Three-index inequalities that P, Q and G leave violated

Example 1: CoF⁺ (quartet), in 6-31G

CoF⁺. Its nuclei are fixed at these points, in Å:
Co 0 0 −0.422
F 0 0 1.268
We keep 15 electrons in 26 localized ROHF/6-31G orbitals of the quartet, and freeze 20 core electrons. Filled in Hartree–Fock: 1 = d(Co), 2 = d′(Co), 3 = σ(Co–F), 4 = s(F), 5 = px(F), 6 = py(F). Half filled: 7 = d′′(Co), 8 = d′′′(Co), 9 = dz²(Co). Empty: 10 = s(Co). Outer (empty, and beyond the valence shells): 11–22 = s, px, py, pz, px′, py′, pz′, dxy, dyz, dz², dxz, dx²−y² on Co; 23–26 = s, px, py, pz on F.

H is the Hamiltonian in these orbitals, defined by its integrals rounded to doubles, and E₀ is its lowest quartet energy, in this finite basis and not the continuum. Energies are in millihartree, measured from the Hartree–Fock energy, rounded to −1480.35801 hartree. Hartree–Fock means the solution that our iterations reach, which need not be the lowest. Bounds are proved, rounding errors included, and other numbers are only computed. The bounds are rounded outwards, and the windows between them come from the printed numbers. A solve can stop short of its optimum, usually by under 0.1 millihartree, so two solves of the same program can differ slightly.

A lower bound L comes from a semidefinite program that writes H − L as a sum of squares, plus terms that vanish at this electron number and spin. The P, Q and G conditions supply the squares O†O in which O is a sum of terms a_p a_q (P), of terms a†_p a†_q (Q), or of terms a†_p a_q and a constant (G). The T2′ condition supplies (C + u)†(C + u) + (C + v)(C + v)†, whose three-body parts cancel. Here C is a sum of cubic terms a†_p a_q a_r, and u and v are sums of single annihilators. The T1 condition supplies C†C + CC† with C a sum of terms a_p a_q a_r. We take the state with S_z = S, and call cubic terms doublet or quartet as they change S_z by ½ or 3/2. The quartet part of T2′ has no u or v, so it is plain T2. The dual program minimizes the energy over one- and two-electron density matrices that give the vanishing terms a zero mean and no allowed square a negative one. No real state need have these relaxed density matrices. A square's mean is a quadratic form in its coefficients, so each condition says that this form's matrix has no negative eigenvalue. To write it, we normal-order the terms with respect to Hartree–Fock, and count distinct products of spin-orbital operators as orthonormal.

An upper bound comes from a trial state, for which we try two or more choices of orbitals and starting point, suggested by a rough solve with the whole T2′ doublet, and keep the most promising. Apart from the bound, we compute the state's second-order perturbation correction, from a random sample of its terms if there are too many to sum.

A selected-CI trial state of about 1 million determinants in localized orbitals gives E₀ ≤ −235.4, and second-order perturbation theory would lower its energy by 1.8. P, Q and G give E₀ ≥ −297.4, so the window between the bounds is 62.0 wide.

We show by hand that no state has the relaxed density matrices of P, Q and G. Any C that is cubic in creators and annihilators has {C†, C} = C†C + CC† ≥ 0, and this anticommutator is at most a two-electron operator. To find short C that violate it, we take the terms that weigh most in the lowest eigenvectors of the T1 and T2 matrices, up to 900 for each spin and symmetry, and run a beam search over sums of up to four of them. Here are a few, picked for both violation and variety, with their coefficients rounded to integers. Spin orbitals are written as an orbital's number and a spin, n is a†a, and means are in thousandths. Everything is real, so ⟨{B†, A}⟩ = ⟨{A†, B}⟩.

Inequality 1 is of type T2, on 1 = d(Co), 5 = px(F) and 6 = py(F).
Let C = a†1↑ a6↓ a5↓.
{C†, C} = n1↑ − n1↑ n5↓ − n1↑ n6↓ + n5↓ n6↓
operator | trial state | relaxed
n1↑ | 995.04 | 989.18
n1↑ n5↓ | 963.52 | 920.33
n1↑ n6↓ | 963.55 | 921.08
n5↓ n6↓ | 938.08 | 851.09
At the relaxed density matrices:
⟨{C†, C}⟩ = 989.18 − 920.33 − 921.08 + 851.09 = −1.14
That is negative, where the trial state gives 6.05. Imposing T2′ on this triple of orbitals, with every choice of spins and any u and v, raises the lower bound by less than 0.01.

Inequality 2 is of type T1, on 1 = d(Co), 2 = d′(Co), 7 = d′′(Co), 8 = d′′′(Co) and 9 = dz²(Co).
Let A = a9↓ a8↓ a1↓ and B = a9↓ a7↓ a2↓.
{A†, A} = 1 − n1↓ − n8↓ − n9↓ + n1↓ n8↓ + n1↓ n9↓ + n8↓ n9↓
{B†, B} = 1 − n2↓ − n7↓ − n9↓ + n2↓ n7↓ + n2↓ n9↓ + n7↓ n9↓
{A†, B} = a†1↓ a†8↓ a7↓ a2↓
operator | trial state | relaxed
n1↓ | 514.5 | 477.2
n8↓ | 499.8 | 462.7
n9↓ | 17.1 | 252.9
n1↓ n8↓ | 20.8 | 47.4
n1↓ n9↓ | 8.3 | 77.6
n8↓ n9↓ | 8.4 | 84.5
a†1↓ a†8↓ a7↓ a2↓ | 0.1 | 25.9
n2↓ | 514.8 | 477.2
n7↓ | 499.5 | 462.8
n2↓ n7↓ | 20.8 | 47.4
n2↓ n9↓ | 8.3 | 77.6
n7↓ n9↓ | 8.4 | 84.5
At the relaxed density matrices:
⟨{A†, A}⟩ = 1000 − 477.2 − 462.7 − 252.9 + 47.4 + 77.6 + 84.5 = 16.7
⟨{B†, B}⟩ = 1000 − 477.2 − 462.8 − 252.9 + 47.4 + 77.6 + 84.5 = 16.6
⟨{A†, B}⟩ = 25.9
Take C = A − B. Then ⟨{C†, C}⟩ = 16.7 + 16.6 − 2·25.9 = −18.5.
That is negative, where the trial state gives 12.0. Imposing T1 on these triples of orbitals, with every choice of spins, raises the lower bound by 0.06.

Inequality 3 is of type T1, on 5 = px(F), 6 = py(F), 12 = outer px(Co) and 24 = outer px(F).
Let A = a24↑ a5↑ a6↓ and B = a12↑ a5↑ a6↓.
{A†, A} = 1 − n5↑ − n24↑ − n6↓ + n5↑ n24↑ + n5↑ n6↓ + n6↓ n24↑
{B†, B} = 1 − n5↑ − n12↑ − n6↓ + n5↑ n12↑ + n5↑ n6↓ + n6↓ n12↑
{A†, B} = −a†24↑ a12↑ + n5↑ a†24↑ a12↑ + n6↓ a†24↑ a12↑
operator | trial state | relaxed
n5↑ | 988.24 | 978.27
n24↑ | 8.00 | 10.03
n6↓ | 968.29 | 923.69
n5↑ n24↑ | 0.69 | 0.55
n5↑ n6↓ | 958.58 | 904.96
n6↓ n24↑ | 6.49 | 6.24
a†24↑ a12↑ | 3.99 | 5.26
n5↑ a†24↑ a12↑ | 0.22 | 0.17
n6↓ a†24↑ a12↑ | 3.27 | 3.32
n12↑ | 4.14 | 8.41
n5↑ n12↑ | 0.70 | 1.80
n6↓ n12↑ | 3.63 | 4.58
At the relaxed density matrices:
⟨{A†, A}⟩ = 1000 − 978.27 − 10.03 − 923.69 + 0.55 + 904.96 + 6.24 = −0.24
⟨{B†, B}⟩ = 1000 − 978.27 − 8.41 − 923.69 + 1.80 + 904.96 + 4.58 = 0.97
⟨{A†, B}⟩ = −5.26 + 0.17 + 3.32 = −1.77
Take C = A + B. Then ⟨{C†, C}⟩ = −0.24 + 0.97 − 2·1.77 = −2.81.
That is negative, where the trial state gives 2.47. Imposing T1 on these triples of orbitals, with every choice of spins, raises the lower bound by 0.02.

Inequality 4 is of type T1, on 2 = d′(Co), 6 = py(F), 8 = d′′′(Co) and 25 = outer py(F).
Let A = a25↓ a6↓ a2↓ and B = a25↓ a8↓ a6↓.
{A†, A} = 1 − n2↓ − n6↓ − n25↓ + n2↓ n6↓ + n2↓ n25↓ + n6↓ n25↓
{B†, B} = 1 − n6↓ − n8↓ − n25↓ + n6↓ n8↓ + n6↓ n25↓ + n8↓ n25↓
{A†, B} = a†2↓ a8↓ − n6↓ a†2↓ a8↓ − n25↓ a†2↓ a8↓
operator | trial state | relaxed
n2↓ | 514.8 | 477.2
n6↓ | 968.3 | 923.7
n25↓ | 7.7 | 9.0
n2↓ n6↓ | 491.7 | 415.8
n2↓ n25↓ | 4.0 | 2.9
n6↓ n25↓ | 0.6 | 0.4
a†2↓ a8↓ | −6.4 | 33.2
n6↓ a†2↓ a8↓ | 0.2 | 49.3
n25↓ a†2↓ a8↓ | 0.0 | 2.1
n8↓ | 499.8 | 462.7
n6↓ n8↓ | 491.2 | 413.8
n8↓ n25↓ | 3.9 | 3.4
At the relaxed density matrices:
⟨{A†, A}⟩ = 1000 − 477.2 − 923.7 − 9.0 + 415.8 + 2.9 + 0.4 = 9.2
⟨{B†, B}⟩ = 1000 − 923.7 − 462.7 − 9.0 + 413.8 + 0.4 + 3.4 = 22.2
⟨{A†, B}⟩ = 33.2 − 49.3 − 2.1 = −18.2
Take C = 3A + 2B. Then ⟨{C†, C}⟩ = 9·9.2 + 4·22.2 − 12·18.2 = −46.8.
That is negative, where the trial state gives 49.9. Imposing T1 on these triples of orbitals, with every choice of spins, raises the lower bound by 0.02.

Inequality 5 is of type T1, on 1 = d(Co), 2 = d′(Co), 6 = py(F), 7 = d′′(Co) and 8 = d′′′(Co).
Let A = a8↓ a7↓ a2↓, B = a8↓ a2↓ a1↓ and D = a8↓ a6↓ a1↓.
{A†, A} = 1 − n2↓ − n7↓ − n8↓ + n2↓ n7↓ + n2↓ n8↓ + n7↓ n8↓
{B†, B} = 1 − n1↓ − n2↓ − n8↓ + n1↓ n2↓ + n1↓ n8↓ + n2↓ n8↓
{D†, D} = 1 − n1↓ − n6↓ − n8↓ + n1↓ n6↓ + n1↓ n8↓ + n6↓ n8↓
{A†, B} = a†7↓ a1↓ − n2↓ a†7↓ a1↓ − n8↓ a†7↓ a1↓
{A†, D} = a†2↓ a†7↓ a6↓ a1↓
{B†, D} = −a†2↓ a6↓ + n1↓ a†2↓ a6↓ + n8↓ a†2↓ a6↓
operator | trial state | relaxed
n2↓ | 514.8 | 477.2
n7↓ | 499.5 | 462.8
n8↓ | 499.8 | 462.7
n2↓ n7↓ | 20.8 | 47.4
n2↓ n8↓ | 493.6 | 188.1
n7↓ n8↓ | 6.4 | 218.7
a†7↓ a1↓ | −6.4 | 33.2
n2↓ a†7↓ a1↓ | −6.5 | 1.6
n8↓ a†7↓ a1↓ | −6.5 | −31.9
a†2↓ a†7↓ a6↓ a1↓ | 0.0 | −16.6
n1↓ | 514.5 | 477.2
n1↓ n2↓ | 35.2 | 246.8
n1↓ n8↓ | 20.8 | 47.4
a†2↓ a6↓ | 86.3 | 122.7
n1↓ a†2↓ a6↓ | 85.4 | 56.8
n8↓ a†2↓ a6↓ | 0.4 | 68.7
n6↓ | 968.3 | 923.7
n1↓ n6↓ | 488.4 | 445.3
n6↓ n8↓ | 491.2 | 413.8
At the relaxed density matrices:
⟨{A†, A}⟩ = 1000 − 477.2 − 462.8 − 462.7 + 47.4 + 188.1 + 218.7 = 51.5
⟨{B†, B}⟩ = 1000 − 477.2 − 477.2 − 462.7 + 246.8 + 47.4 + 188.1 = 65.2
⟨{D†, D}⟩ = 1000 − 477.2 − 923.7 − 462.7 + 445.3 + 47.4 + 413.8 = 42.9
⟨{A†, B}⟩ = 33.2 − 1.6 + 31.9 = 63.5
⟨{A†, D}⟩ = −16.6
⟨{B†, D}⟩ = −122.7 + 56.8 + 68.7 = 2.8
Take C = 2A − 2B + D. Then ⟨{C†, C}⟩ = 4·51.5 + 4·65.2 + 42.9 − 8·63.5 − 4·16.6 − 4·2.8 = −75.9.
That is negative, where the trial state gives 75.8. Imposing T1 on these triples of orbitals, with every choice of spins, raises the lower bound by 0.01.

Inequality 6 is of type T1, on 1 = d(Co), 2 = d′(Co), 5 = px(F), 7 = d′′(Co) and 8 = d′′′(Co).
Let A = a8↓ a7↓ a1↓, B = a7↓ a2↓ a1↓ and D = a7↓ a5↓ a2↓.
{A†, A} = 1 − n1↓ − n7↓ − n8↓ + n1↓ n7↓ + n1↓ n8↓ + n7↓ n8↓
{B†, B} = 1 − n1↓ − n2↓ − n7↓ + n1↓ n2↓ + n1↓ n7↓ + n2↓ n7↓
{D†, D} = 1 − n2↓ − n5↓ − n7↓ + n2↓ n5↓ + n2↓ n7↓ + n5↓ n7↓
{A†, B} = a†8↓ a2↓ − n1↓ a†8↓ a2↓ − n7↓ a†8↓ a2↓
{A†, D} = −a†1↓ a†8↓ a5↓ a2↓
{B†, D} = a†1↓ a5↓ − n2↓ a†1↓ a5↓ − n7↓ a†1↓ a5↓
operator | trial state | relaxed
n1↓ | 514.5 | 477.2
n7↓ | 499.5 | 462.8
n8↓ | 499.8 | 462.7
n1↓ n7↓ | 493.3 | 188.2
n1↓ n8↓ | 20.8 | 47.4
n7↓ n8↓ | 6.4 | 218.7
a†8↓ a2↓ | −6.4 | 33.2
n1↓ a†8↓ a2↓ | −6.5 | 1.6
n7↓ a†8↓ a2↓ | −6.5 | −31.9
a†1↓ a†8↓ a5↓ a2↓ | 0.0 | −16.6
n2↓ | 514.8 | 477.2
n1↓ n2↓ | 35.2 | 246.8
n2↓ n7↓ | 20.8 | 47.4
a†1↓ a5↓ | 86.4 | 122.7
n2↓ a†1↓ a5↓ | 85.5 | 56.8
n7↓ a†1↓ a5↓ | 0.4 | 68.7
n5↓ | 968.3 | 923.7
n2↓ n5↓ | 488.8 | 445.3
n5↓ n7↓ | 490.8 | 413.8
At the relaxed density matrices:
⟨{A†, A}⟩ = 1000 − 477.2 − 462.8 − 462.7 + 188.2 + 47.4 + 218.7 = 51.6
⟨{B†, B}⟩ = 1000 − 477.2 − 477.2 − 462.8 + 246.8 + 188.2 + 47.4 = 65.2
⟨{D†, D}⟩ = 1000 − 477.2 − 923.7 − 462.8 + 445.3 + 47.4 + 413.8 = 42.8
⟨{A†, B}⟩ = 33.2 − 1.6 + 31.9 = 63.5
⟨{A†, D}⟩ = 16.6
⟨{B†, D}⟩ = 122.7 − 56.8 − 68.7 = −2.8
Take C = 2A − 2B − D. Then ⟨{C†, C}⟩ = 4·51.6 + 4·65.2 + 42.8 − 8·63.5 − 4·16.6 − 4·2.8 = −75.6.
That is negative, where the trial state gives 75.8. Imposing T1 on these triples of orbitals, with every choice of spins, raises the lower bound by 0.01.

Now we try longer operators. For each condition below we find the lowest eigenvector of its whole matrix at the relaxed density matrices of P, Q and G. We rank its cubic terms by their squared coefficient times their diagonal element's height above that eigenvalue. We take the highest, with every choice of spins on the same orbitals, and impose the condition on those alone, with any u and v for T2′. The eigenvalues are those of that smaller matrix, in thousandths. A negative eigenvalue is a violation, and any above −0.05 is shown as 0.

T1 doublet:
cubic terms | lowest eigenvalue | fifth | E₀ ≥ | gain
30 | 0 | 0 | −297.4 | 0.0
104 | −5.9 | 0 | −297.3 | 0.1
428 | −10.4 | −0.4 | −296.8 | 0.6
1236 | −13.3 | −3.9 | −296.2 | 1.2
3596 | −14.4 | −8.1 | −292.6 | 4.8
8682 | −14.6 | −8.6 | −286.2 | 11.2
16900 (all) | −14.6 | −9.1 | −282.5 | 14.9

T1 quartet:
cubic terms | lowest eigenvalue | fifth | E₀ ≥ | gain
20 | −39.3 | 0 | −296.6 | 0.8
60 | −43.1 | 0 | −295.4 | 2.0
200 | −43.8 | −10.5 | −294.9 | 2.5
600 | −43.9 | −11.6 | −294.3 | 3.1
2000 | −44.0 | −14.0 | −292.6 | 4.8
5200 (all) | −44.0 | −21.4 | −290.3 | 7.1

T2 quartet:
cubic terms | lowest eigenvalue | fifth | E₀ ≥ | gain
20 | 0 | 0 | −297.4 | 0.0
60 | −1.9 | 0 | −297.4 | 0.0
200 | −11.6 | 0 | −297.2 | 0.2
600 | −15.2 | −2.7 | −296.8 | 0.6
2000 | −16.3 | −6.0 | −295.4 | 2.0
6000 | −16.4 | −6.8 | −290.6 | 6.8
16900 (all) | −16.4 | −7.8 | −284.4 | 13.0

T2′ doublet:
cubic terms | lowest eigenvalue | fifth | E₀ ≥ | gain
60 | −30.3 | 0 | −297.0 | 0.4
180 | −54.5 | 0 | −296.5 | 0.9
584 | −65.4 | −5.4 | −295.6 | 1.8
1524 | −69.2 | −17.9 | −293.9 | 3.5
4280 | −72.0 | −25.2 | −287.7 | 9.7
11054 | −72.8 | −45.2 | −272.7 | 24.7
52052 (all) | −72.9 | −54.8 | −240.4 | 57.0

Example 2: CO⁻ at 1.85 Å (doublet), in 6-31G

The definitions and methods carry over from above, with every symbol now referring to this example.

CO⁻, with its nuclei 1.85 Å apart along z. We keep 11 electrons in 16 localized ROHF/6-31G orbitals of the doublet, and freeze 4 core electrons. Filled in Hartree–Fock: 1 = s(C), 2 = σ(C–O), 3 = s(O), 4 = px(O), 5 = py(O). Half filled: 6 = px(C). Empty: 7 = py(C), 8 = σ*(C–O). Outer (empty, and beyond the valence shells): 9–12 = s, px, py, pz on C; 13–16 = s, px, py, pz on O.

H is the Hamiltonian in these orbitals, defined by its integrals rounded to doubles, and E₀ is its lowest doublet energy, in this finite basis and not the continuum. Energies are in millihartree, measured from the Hartree–Fock energy, rounded to −112.41517 hartree.

A selected-CI trial state of about 1 million determinants in natural orbitals gives E₀ ≤ −263.7, and second-order perturbation theory would lower its energy by 0.03. P, Q and G give E₀ ≥ −324.5, so the window between the bounds is 60.8 wide.

Inequality 1 is of type T2, on 5 = py(O), 6 = px(C) and 7 = py(C).
Let C = a†6↑ a7↓ a5↓.
{C†, C} = n6↑ − n5↓ n6↑ − n6↑ n7↓ + n5↓ n7↓
operator | trial state | relaxed
n6↑ | 967.1 | 637.1
n5↓ n6↑ | 857.7 | 586.6
n6↑ n7↓ | 107.3 | 70.8
n5↓ n7↓ | 10.3 | 9.5
At the relaxed density matrices:
⟨{C†, C}⟩ = 637.1 − 586.6 − 70.8 + 9.5 = −10.8
That is negative, where the trial state gives 12.4. Imposing T2′ on this triple of orbitals, with every choice of spins and any u and v, raises the lower bound by 0.04.

Inequality 2 is of type T1, on 1 = s(C), 4 = px(O) and 6 = px(C).
Let A = a6↓ a4↓ a6↑ and B = a6↓ a1↓ a1↑.
{A†, A} = 1 − n6↑ − n4↓ − n6↓ + n4↓ n6↑ + n6↑ n6↓ + n4↓ n6↓
{B†, B} = 1 − n1↑ − n1↓ − n6↓ + n1↑ n1↓ + n1↑ n6↓ + n1↓ n6↓
{A†, B} = a†6↑ a†4↓ a1↓ a1↑
operator | trial state | relaxed
n6↑ | 967.05 | 637.14
n4↓ | 949.37 | 888.78
n6↓ | 65.45 | 103.53
n4↓ n6↑ | 918.37 | 585.14
n6↑ n6↓ | 41.07 | 25.87
n4↓ n6↓ | 24.96 | 9.41
a†6↑ a†4↓ a1↓ a1↑ | 2.11 | 16.94
n1↑ | 971.92 | 956.18
n1↓ | 972.10 | 958.55
n1↑ n1↓ | 957.31 | 943.71
n1↑ n6↓ | 62.24 | 80.99
n1↓ n6↓ | 61.44 | 85.01
At the relaxed density matrices:
⟨{A†, A}⟩ = 1000 − 637.14 − 888.78 − 103.53 + 585.14 + 25.87 + 9.41 = −9.03
⟨{B†, B}⟩ = 1000 − 956.18 − 958.55 − 103.53 + 943.71 + 80.99 + 85.01 = 91.45
⟨{A†, B}⟩ = 16.94
Take C = 4A − B. Then ⟨{C†, C}⟩ = −16·9.03 + 91.45 − 8·16.94 = −188.55.
That is negative, where the trial state gives 95.12. Imposing T1 on these triples of orbitals, with every choice of spins, raises the lower bound by 0.09.

Inequality 3 is of type T2, on 4 = px(O), 5 = py(O), 6 = px(C) and 7 = py(C).
Let A = a†7↓ a6↓ a6↑ and B = a†5↓ a4↓ a6↑.
{A†, A} = n7↓ + n6↑ n6↓ − n6↑ n7↓ − n6↓ n7↓
{B†, B} = n5↓ + n4↓ n6↑ − n5↓ n6↑ − n4↓ n5↓
{A†, B} = a†5↓ a†6↓ a7↓ a4↓
operator | trial state | relaxed
n7↓ | 109.6 | 88.3
n6↑ n6↓ | 41.1 | 25.9
n6↑ n7↓ | 107.3 | 70.8
n6↓ n7↓ | 3.0 | 12.4
a†5↓ a†6↓ a7↓ a4↓ | −58.6 | −70.1
n5↓ | 868.4 | 904.1
n4↓ n6↑ | 918.4 | 585.1
n5↓ n6↑ | 857.7 | 586.6
n4↓ n5↓ | 822.2 | 794.5
At the relaxed density matrices:
⟨{A†, A}⟩ = 88.3 + 25.9 − 70.8 − 12.4 = 31.0
⟨{B†, B}⟩ = 904.1 + 585.1 − 586.6 − 794.5 = 108.1
⟨{A†, B}⟩ = −70.1
Take C = 2A + B. Then ⟨{C†, C}⟩ = 4·31.0 + 108.1 − 4·70.1 = −48.3.
That is negative, where the trial state gives 34.1. Imposing T2′ on these triples of orbitals, with every choice of spins and any u and v, raises the lower bound by 0.07.

Inequality 4 is of type T1, on 4 = px(O), 6 = px(C), 10 = outer px(C) and 14 = outer px(O).
Let A = a14↑ a6↑ a4↑, B = a10↑ a6↑ a4↑ and D = a14↑ a10↑ a6↑.
{A†, A} = 1 − n4↑ − n6↑ − n14↑ + n4↑ n6↑ + n4↑ n14↑ + n6↑ n14↑
{B†, B} = 1 − n4↑ − n6↑ − n10↑ + n4↑ n6↑ + n4↑ n10↑ + n6↑ n10↑
{D†, D} = 1 − n6↑ − n10↑ − n14↑ + n6↑ n10↑ + n6↑ n14↑ + n10↑ n14↑
{A†, B} = −a†14↑ a10↑ + n4↑ a†14↑ a10↑ + n6↑ a†14↑ a10↑
{A†, D} = a†4↑ a10↑ − n6↑ a†4↑ a10↑ − n14↑ a†4↑ a10↑
{B†, D} = −a†4↑ a14↑ + n6↑ a†4↑ a14↑ + n10↑ a†4↑ a14↑
operator | trial state | relaxed
n4↑ | 988.78 | 843.83
n6↑ | 967.05 | 637.14
n14↑ | 10.04 | 10.27
n4↑ n6↑ | 956.20 | 482.87
n4↑ n14↑ | 1.50 | 0.60
n6↑ n14↑ | 8.89 | 1.89
a†14↑ a10↑ | 2.16 | 2.42
n4↑ a†14↑ a10↑ | 1.23 | 0.34
n6↑ a†14↑ a10↑ | 1.02 | 0.36
a†4↑ a10↑ | −6.51 | 8.66
n6↑ a†4↑ a10↑ | −6.14 | −1.86
n14↑ a†4↑ a10↑ | 0.10 | −0.04
n10↑ | 8.51 | 8.15
n4↑ n10↑ | 8.18 | 1.62
n6↑ n10↑ | 0.88 | 0.44
a†4↑ a14↑ | −11.28 | −6.85
n6↑ a†4↑ a14↑ | −10.54 | −6.87
n10↑ a†4↑ a14↑ | −0.25 | −0.78
n10↑ n14↑ | 0.09 | 0.98
At the relaxed density matrices:
⟨{A†, A}⟩ = 1000 − 843.83 − 637.14 − 10.27 + 482.87 + 0.60 + 1.89 = −5.88
⟨{B†, B}⟩ = 1000 − 843.83 − 637.14 − 8.15 + 482.87 + 1.62 + 0.44 = −4.19
⟨{D†, D}⟩ = 1000 − 637.14 − 8.15 − 10.27 + 0.44 + 1.89 + 0.98 = 347.75
⟨{A†, B}⟩ = −2.42 + 0.34 + 0.36 = −1.72
⟨{A†, D}⟩ = 8.66 + 1.86 + 0.04 = 10.56
⟨{B†, D}⟩ = 6.85 − 6.87 − 0.78 = −0.80
Take C = 20A + 11B − D. Then ⟨{C†, C}⟩ = −400·5.88 − 121·4.19 + 347.75 − 440·1.72 − 40·10.56 + 22·0.80 = −3672.84.
That is negative, where the trial state gives 471.20. Imposing T1 on these triples of orbitals, with every choice of spins, raises the lower bound by 0.14.

Inequality 5 is of type T1, on 1 = s(C), 5 = py(O) and 7 = py(C).
Let A = a7↓ a5↓ a7↑, B = a7↓ a5↓ a5↑ and D = a7↓ a1↓ a1↑.
{A†, A} = 1 − n7↑ − n5↓ − n7↓ + n5↓ n7↑ + n7↑ n7↓ + n5↓ n7↓
{B†, B} = 1 − n5↑ − n5↓ − n7↓ + n5↑ n5↓ + n5↑ n7↓ + n5↓ n7↓
{D†, D} = 1 − n1↑ − n1↓ − n7↓ + n1↑ n1↓ + n1↑ n7↓ + n1↓ n7↓
{A†, B} = −a†7↑ a5↑ + n5↓ a†7↑ a5↑ + n7↓ a†7↑ a5↑
{A†, D} = a†7↑ a†5↓ a1↓ a1↑
{B†, D} = a†5↑ a†5↓ a1↓ a1↑
operator | trial state | relaxed
n7↑ | 229.8 | 610.8
n5↓ | 868.4 | 904.1
n7↓ | 109.6 | 88.3
n5↓ n7↑ | 186.7 | 555.3
n7↑ n7↓ | 25.1 | 30.3
n5↓ n7↓ | 10.3 | 9.5
a†7↑ a5↑ | 259.3 | 138.6
n5↓ a†7↑ a5↑ | 291.2 | 158.1
n7↓ a†7↑ a5↑ | −33.0 | −24.9
a†7↑ a†5↓ a1↓ a1↑ | 16.8 | 13.0
n5↑ | 790.0 | 866.2
n5↑ n5↓ | 682.4 | 787.7
n5↑ n7↓ | 88.4 | 68.1
a†5↑ a†5↓ a1↓ a1↑ | 9.7 | 8.1
n1↑ | 971.9 | 956.2
n1↓ | 972.1 | 958.6
n1↑ n1↓ | 957.3 | 943.7
n1↑ n7↓ | 98.3 | 65.6
n1↓ n7↓ | 98.2 | 69.3
At the relaxed density matrices:
⟨{A†, A}⟩ = 1000 − 610.8 − 904.1 − 88.3 + 555.3 + 30.3 + 9.5 = −8.1
⟨{B†, B}⟩ = 1000 − 866.2 − 904.1 − 88.3 + 787.7 + 68.1 + 9.5 = 6.7
⟨{D†, D}⟩ = 1000 − 956.2 − 958.6 − 88.3 + 943.7 + 65.6 + 69.3 = 75.5
⟨{A†, B}⟩ = −138.6 + 158.1 − 24.9 = −5.4
⟨{A†, D}⟩ = 13.0
⟨{B†, D}⟩ = 8.1
Take C = 3A + B − D. Then ⟨{C†, C}⟩ = −9·8.1 + 6.7 + 75.5 − 6·5.4 − 6·13.0 − 2·8.1 = −117.3.
That is negative, where the trial state gives 115.2. Imposing T1 on these triples of orbitals, with every choice of spins, raises the lower bound by 0.11.

Inequality 6 is of type T2, on 4 = px(O), 6 = px(C), 7 = py(C), 11 = outer py(C) and 14 = outer px(O).
Let A = a†7↑ a6↓ a4↓, B = a†11↑ a6↓ a4↓ and D = a†7↑ a14↓ a4↓.
{A†, A} = n7↑ − n4↓ n7↑ − n6↓ n7↑ + n4↓ n6↓
{B†, B} = n11↑ − n4↓ n11↑ − n6↓ n11↑ + n4↓ n6↓
{D†, D} = n7↑ − n4↓ n7↑ − n7↑ n14↓ + n4↓ n14↓
{A†, B} = a†11↑ a7↑ − n4↓ a†11↑ a7↑ − n6↓ a†11↑ a7↑
{A†, D} = −n7↑ a†6↓ a14↓ + n4↓ a†6↓ a14↓
{B†, D} = −a†7↑ a†6↓ a14↓ a11↑
operator | trial state | relaxed
n7↑ | 229.76 | 610.79
n4↓ n7↑ | 222.39 | 551.21
n6↓ n7↑ | 25.19 | 79.50
n4↓ n6↓ | 24.96 | 9.41
a†11↑ a7↑ | 18.61 | 53.60
n4↓ a†11↑ a7↑ | 17.68 | 48.89
n6↓ a†11↑ a7↑ | 2.39 | 9.25
n7↑ a†6↓ a14↓ | 2.22 | 6.22
n4↓ a†6↓ a14↓ | 0.43 | 0.35
n11↑ | 4.17 | 12.34
n4↓ n11↑ | 3.94 | 9.13
n6↓ n11↑ | 0.43 | 2.26
a†7↑ a†6↓ a14↓ a11↑ | 0.41 | −0.74
n7↑ n14↓ | 2.66 | 7.61
n4↓ n14↓ | 0.75 | 0.48
At the relaxed density matrices:
⟨{A†, A}⟩ = 610.79 − 551.21 − 79.50 + 9.41 = −10.51
⟨{B†, B}⟩ = 12.34 − 9.13 − 2.26 + 9.41 = 10.36
⟨{D†, D}⟩ = 610.79 − 551.21 − 7.61 + 0.48 = 52.45
⟨{A†, B}⟩ = 53.60 − 48.89 − 9.25 = −4.54
⟨{A†, D}⟩ = −6.22 + 0.35 = −5.87
⟨{B†, D}⟩ = 0.74
Take C = 6A + B + D. Then ⟨{C†, C}⟩ = −36·10.51 + 10.36 + 52.45 − 12·4.54 − 12·5.87 + 2·0.74 = −438.99.
That is negative, where the trial state gives 247.44. Imposing T2′ on these triples of orbitals, with every choice of spins and any u and v, raises the lower bound by 0.05.

Now we try longer operators.

T1 doublet:
cubic terms | lowest eigenvalue | fifth | E₀ ≥ | gain
30 | −14.6 | 0 | −324.2 | 0.3
94 | −19.8 | −1.2 | −323.8 | 0.7
288 | −22.0 | −6.1 | −322.8 | 1.7
3840 (all) | −22.6 | −11.8 | −312.3 | 12.2

T1 quartet:
cubic terms | lowest eigenvalue | fifth | E₀ ≥ | gain
20 | −8.5 | 0 | −324.3 | 0.2
60 | −8.8 | −3.8 | −324.1 | 0.4
1120 (all) | −8.8 | −6.8 | −323.3 | 1.2

T2 quartet:
cubic terms | lowest eigenvalue | fifth | E₀ ≥ | gain
20 | −14.5 | 0 | −324.3 | 0.2
60 | −16.7 | 0 | −324.3 | 0.2
200 | −17.8 | −2.4 | −324.1 | 0.4
3840 (all) | −18.0 | −12.5 | −312.6 | 11.9

T2′ doublet:
cubic terms | lowest eigenvalue | fifth | E₀ ≥ | gain
48 | −2.0 | 0 | −324.5 | 0.0
126 | −15.8 | −4.0 | −323.1 | 1.4
350 | −31.2 | −12.8 | −318.8 | 5.7
958 | −40.5 | −21.1 | −310.4 | 14.1
12032 (all) | −43.3 | −32.9 | −271.2 | 53.3